Two atoms in a one-dimensional trap with a point barrier

Atoms A and B of masses 4 and 1 move on a continuous line, each in a harmonic trap with ħ = ω = 1, at whose centre sits a fixed point barrier C. Pairs repel by gδ(x − x′), with g(AB) = 1, g(AC) = 5 and g(BC) = 3. E is the third level of odd parity.

Bounds are rounded outwards (lower ones down, upper ones up). Gaps come from the printed numbers.

In mass-scaled coordinates this is a plane oscillator, where a pair of reduced mass μ makes a δ line of strength γ = g√μ: 1√(4/5) = 0.89443 for AB, 5√4 = 10.000 for AC and 3√1 = 3.0000 for BC. Each ordering fills a wedge of angle φ, with cos²φ = (4/5) × 4/4² = 1/5 (63.435°) for BAC, cos²φ = (4/5) × 1/1² = 4/5 (26.565°) for ABC and φ = 90° for ACB. Free levels are 2, 2, 4, 4, 4, 4, 6, 6, …, and hard cores on all three pairs give 3 + 180°/90.000° in ACB, so 4 ≤ E ≤ 5.

Weinstein weakens each line by letting it act on only n Hermite modes. With G their free resolvent, each negative eigenvalue of 1/γ + G(ε) is a level lifted above ε. One mode for each line lifts this level by less than 0.01.

Rayleigh–Ritz with polynomials in each wedge's polar coordinates gives upper bounds. Gaps are relative to the shift from 4, about 0.646.
n | trial functions | lower | upper | gap | time
1 | hard cores | 4.00 | 5.00 | 155% | 0.12 s
2 | hard cores | 4.64 | 5.00 | 56% | 0.15 s
4 | 60 | 4.64576 | 4.64630 | 0.084% | 0.19 s
8 | 126 | 4.645830 | 4.645841 | 0.0017% | 0.32 s
16 | 270 | 4.6458383 | 4.6458399 | 0.00025% | 0.82 s
32 | 432 | 4.64583955 | 4.64583983 | 4.3×10⁻⁵% | 2.4 s
So 4.64583955 ≤ E ≤ 4.64583983. Eight modes give 4.559 without AB (whose trial ⟨V⟩ is 0.041), 4.044 without AC (whose trial ⟨V⟩ is 0.014) and 4.008 without BC (whose trial ⟨V⟩ is 0.283).

The same methods enclose the other low levels of this symmetry.
level | free | bounds (lower at n = 8) | all cores hard
lowest | 2 | [2.786463, 2.786467] | 1 + 180°/90.000° ≈ 3.000 in ACB
second | 2 | [3.184510, 3.184554] | 1 + 180°/63.435° ≈ 3.838 in BAC
fourth | 4 | [4.760349, 4.760358] | 1 + 360°/90.000° ≈ 5.000 in ACB
fifth | 4 | [5.09738, 5.09751] | 3 + 180°/63.435° ≈ 5.838 in BAC
sixth | 4 | [5.239439, 5.239486] | 1 + 360°/63.435° ≈ 6.675 in BAC

Scaling all couplings:
g(AB), g(AC), g(BC) | lower at n = 16 | upper
0.1, 0.5, 0.3 | 4.0896916 | 4.0896917
0.5, 2.5, 1.5 | 4.4021405 | 4.4021413
2, 10, 6 | 4.8276271 | 4.8276284
10, 50, 30 | 4.9664735 | 4.9664746